Making a bootstrap see the offset charge of a Cooper-pair box with Josephson energy −cos φ − 3 sin 4φ

An island has H = 4(n − g)² + V in units of e²/2C, with V = −cos φ − 3 sin 4φ and offset charge g = 0.5. The phase has period 2π, and n = −i d/dφ counts Cooper pairs, with no cut-off. Bound the ground energy E₀.

Bounds, including those on the charging energy, ε and the shift, are rounded outwards (lower ones down, upper ones up). Gaps and percentages come from the printed numbers.

The charging energy is 4n² − 4n + 1. With u = exp(iφ), n − g has the same commutators as n, so squares alone can't prove more than the ground energy at g = 0. But charges are integers, which makes P = n(n − 1) nonnegative.

Subtracting
  0.9n(n − 1)
leaves the charging energy 3.1n² − 3.1n + 1, which is at least 0.225 for all real n. Its offset can only raise the energy, so E₀ ≥ 0.225 + min ε, where ε is the local energy of any exp F under 3.1n² + V. Take
  F = 0.23 cos φ + 0.06 sin 4φ
  ∂F = −0.23 sin φ + 0.24 cos 4φ
  ε = −0.171275 − 0.287 cos φ + 0.081995 cos 2φ − 0.17112 sin 3φ − 0.024 sin 4φ + 0.17112 sin 5φ − 0.08928 cos 8φ
A sum of squares proves ε ≥ −0.71, so E₀ ≥ −0.485.

Level L imposes ⟨O†O⟩ ≥ 0 on products of up to L of V's exponentials, or up to L − 1 and one charge, and ⟨O†PO⟩ ≥ 0 on products of up to L − 1. The duals are checked exactly. The gap is the distance to the best upper bound, relative to the shift E₀(g) − E₀(0) ≈ 0.588.

L | free moments | lower bound without P | with P | gap | seconds
1 | 18 | −0.61 | −0.44 | 1.4 | 0.02
2 | 62 | −0.194 | 0.362 | 0.057 | 0.3
3 | 110 | −0.1927 | 0.3926 | 0.0051 | 2
4 | 158 | −0.1927 | 0.3935 | 0.0036 | 10
5 | 206 | −0.1927 | 0.3936 | 0.0034 | 23

A trial state with |n| ≤ 30 gives E₀ ≤ 0.3956. At g = 0, the last bound without P and a similar trial state put E₀(0) in [−0.1927, −0.1926], so the shift lies in [0.5862, 0.5883]. At level 2 the heaviest term with P is about 1.7 O†PO, with O ≈ 1 − 0.8i − 0.1u − 0.1u⁻¹ + 0.1iu⁻¹, rounded to tenths and without any smaller terms.

kept at level 3 (selected cases) | lower bound | part of the full gain
no P | −0.1927 | 0%
only ⟨P⟩ ≥ 0 | 0.1455 | 57.8%
⟨O†PO⟩ with up to one exponential | 0.3674 | 95.7%
everything | 0.3926 | 100%

The last optimum without P has ⟨n⟩ = g and ⟨n(n − 1)⟩ = −0.20, which no integer charge allows.

As the offset varies:

g | E₀, from level 3 and a trial state
0.1 | [−0.157501, −0.157494]
0.2 | [−0.054362, −0.054351]
0.3 | [0.107069, 0.107091]
0.4 | [0.29329, 0.29364]